Weighted cluster bounds for the depleted Kondo model on a chain with four-rings, pentagons and four sites per cell at n = 1

Spin-½ electrons move on an infinite one-dimensional lattice with sites A, B, C and D in each cell. Each site i of kind A or B also has a localized spin ½, labelled i′. Each cell's bonds, with the far end's cell offset in brackets, are of three types:
  α: A–C, B–C, B–C(1), C–A(1)
  β: C–D
  γ: D–D(1)
Coordination numbers are 2 for A and B, 5 for C, and 3 for D.

  H = −Σ_bonds t T_ij + Σ_sites J_K S_i·S_i′,

with T_ij = Σ_σ (c†_iσ c_jσ + h.c.), n_i = n_i↑ + n_i↓ and S_i the spin at i. Here t = 1; J_K = 3 on A and B; J_K = 0 on C and D. There is n = 1 electron per site, and e is the ground-state energy per site. How well do clusters of 2 to 6 sites, and stars, bound e from below?

Bounds are rounded outwards (lower ones down, upper ones up), and levels are rounded down unless marked “about”. Unless stated otherwise, gaps and percentages come from the printed numbers.

Single bonds. Sharing each site's terms equally among its bonds writes H as a sum of two-site operators h.
  α, 4 per cell (1 = A, 2 = C): h = −T_12 + 1.5 S_1·S_1′. With N = 0 to 4 electrons the lowest levels are 0, −0.5625 − 0.0625√337 ≥ −1.7099, −2.1557, −0.5625 − 0.0625√337 ≥ −1.7099 and 0.
  β, 1 per cell (1 = C, 2 = D): h = −T_12. The levels are 0, −1, −2, −1 and 0.
  γ, 1 per cell (1 = D, 2 = D): the same h as β.
The minima add, so e ≥ [4 × (−2.1557) − 2 − 2]/4 = −3.1557.

Stars. Give each site its own terms and half of each of its bonds. Its neighbours then enter through a single orbital 2, with hopping ½√(Σt²).
  A and B: Σt² = 2 × 1², so h = −√0.5 T_12 + 3 S_1·S_1′, with lowest levels 0, −1.125 − 0.125√113 ≥ −2.4538, −2.4959, −1.125 − 0.125√113 ≥ −2.4538 and 0 for N = 0 to 4.
  C: Σt² = 5 × 1², so h = −√1.25 T_12, with lowest levels 0, −0.5√5 ≥ −1.1181, −√5 ≥ −2.2361, −0.5√5 ≥ −1.1181 and 0 for N = 0 to 4.
  D: Σt² = 3 × 1², so h = −√0.75 T_12, with lowest levels 0, −0.5√3 ≥ −0.8661, −√3 ≥ −1.7321, −0.5√3 ≥ −0.8661 and 0 for N = 0 to 4.
So e ≥ [2 × (−2.4959) − 2.2361 − 1.7321]/4 = −2.2400.

Upper bounds come from trial states. Uncorrelated sites, filled at random so as to minimize just the on-site terms, have energy −1.125. A Fermi sea among frozen local spins (a net spin of 0.11 per site) gives e ≤ −1.5305. Matrix-product states of bond dimension 16, 40 and 100 give e ≤ −1.9732, −2.0157 and −2.0283. A gap is the distance from a lower bound to −2.0283, relative to the energy −1.125 + 2.0283 = 0.9033 gained over the uncorrelated sites.

Anderson's clusters. Averaging a ground state over the lattice's symmetries keeps its energy and gives equivalent terms equal means. The equivalent sites are A ~ B. So if a cluster operator h has the same total coefficient, for each type of term, as one cell of H − μ Σ n_i, then 4e − 4μ = ⟨h⟩, which is at least the lowest level λ of h over all sectors of particle number and Sᶻ. Each bound has its own best μ, and a cluster's means refer to a mixture of the lowest states of h with the right density. Several clusters (I, II, …) may share h, and then their λ add. In equal sharing, each of them counts once for every symmetric copy that it has per cell. The table gives the lower bound on e when each total is shared equally, and when the shares are optimized. Sites are named by position, so B1 is site B of cell 1.
row | sites | shape | bonds | largest sector | equal weights | optimized | gap | seconds
(a) | A0 C0 D0; C0 D0 D1 | path; path | 1α 1β; 1β 1γ | 18 | −2.7867 | −2.7770 | 83% | 0.1
(b) | C0 D0 D1; B0 C0 C1 | path; path | 1β 1γ; 2α | 18 | −2.3709 | −2.3709 | 38% | <0.1
(c) | B0 C0 D0 D1 | path | 1α 1β 1γ | 52 | −2.7217 | −2.7217 | 77% | <0.1
(d) | B0 C0 D0 C1 D1 | 5-ring | 2α 2β 1γ | 200 | −2.2430 | −2.2430 | 24% | 0.1
(e) | B0 D0 C1 D1 D2 | tree | 1α 1β 2γ | 200 | −2.5840 | −2.5840 | 62% | 0.1
(f) | B0 C0 D0 A1 C1 D1 | 4-ring, two 5-rings | 4α 2β 1γ | 1250 | −2.1720 | −2.1720 | 16% | 0.4
(g) | B0 C0 D0 C1 D1 D2 | 5-ring, one dangling site | 2α 2β 2γ | 625 | −2.2312 | −2.1854 | 17% | 0.7
With equal weights (c) and (e) each lose to some smaller cluster.

Number the sites as listed, from 1. Row (a) has bonds α 12, β 23 in I and β 12, γ 23 in II. Its optimized weights, at μ = 0, round to
  h on I = −4 T_12 − 0.5 T_23 + 6 S_1·S_1′.
  h on II = −0.5 T_12 − T_23.
With 0, 1, 2, … electrons the lowest levels are about 0.00, −6.85, −8.71, −8.872, −8.71, −6.85, 0.00 on I; 0.00, −1.12, −2.236, −2.236, −2.236, −1.12, 0.00 on II. The proved minima give e ≥ [−8.8718 − 2.2361]/4 ≥ −2.7770.

Row (g) has bonds α 12 14, β 23 45, γ 35 56. In its certificate, at μ = −0.23, h is the sum over rows of the coefficient times the average of the operators.
operators | equal share | mean at equal shares (uncertified) | optimized coefficient, rounded
T_ij on α bonds, total −4:
  T_12 | 1/2 | 0.93 | −1.9
  T_14 | 1/2 | 1.05 | −2.1
T_ij on β bonds, total −1:
  T_23 | 1/2 | 1.51 | −0.21
  T_45 | 1/2 | 0.85 | −0.79
T_ij on γ bonds, total −1:
  T_35 | 1/2 | 0.88 | −0.6
  T_56 | 1/2 | 1.53 | −0.4
n_i on C, total 0.23:
  n_2 | 1/2 | 1.06 | 0.17
  n_4 | 1/2 | 1.12 | 0.06
n_i on D, total 0.23:
  n_3 | 1/3 | 1.10 | 0.16
  n_5 | 1/3 | 1.05 | 0.1
  n_6 | 1/3 | 0.68 | −0.03
The terms that leave no choice add 6 S_1·S_1′ + 0.46 n_1.
The levels are about 0.00, −5.49, −6.61, −7.58, −7.777, −7.813, −7.821, −7.824, −7.71, −6.94, −5.74, −4.43, 1.84. The proved minimum gives e ≥ [−7.8245 − 0.23 × 4]/4 ≥ −2.1862. A separate certificate, not shown, has less rounded coefficients, and its own minimum over all particle numbers gives −2.1854. Equal weights let ⟨T_23⟩ exceed ⟨T_45⟩ by 0.66, and the optimum brings both to about 1.20.

Reweighting (g) gains 0.0458, or 23% of its gap at equal weights. By the unrounded bounds of separate runs, reweighting only T_ij gives 65% of that gain and only n_i gives 18%.

The gap 0.1571 of (g) splits among the terms of H by the difference of their uncertified means:
term | coefficient per site | mean in the bound | in the best trial state | part of the gap
T_ij on α bonds | −1 | 0.94891 | 0.53715 | 0.4118
T_ij on β bonds | −0.25 | 1.20104 | 1.36090 | −0.0400
T_ij on γ bonds | −0.25 | 1.04968 | 0.82730 | 0.0556
S_i·S_i′ on A and B | 1.5 | −0.44917 | −0.62946 | −0.2704
These approximate parts add up to 0.1570.

Result: −2.1720 ≤ e ≤ −2.0283, a gap of 16%. The lower bound comes from row (f), by a separate certificate that is not shown. The best mean-field energy found, −1.5305, is too high by 0.4978 to 0.6415.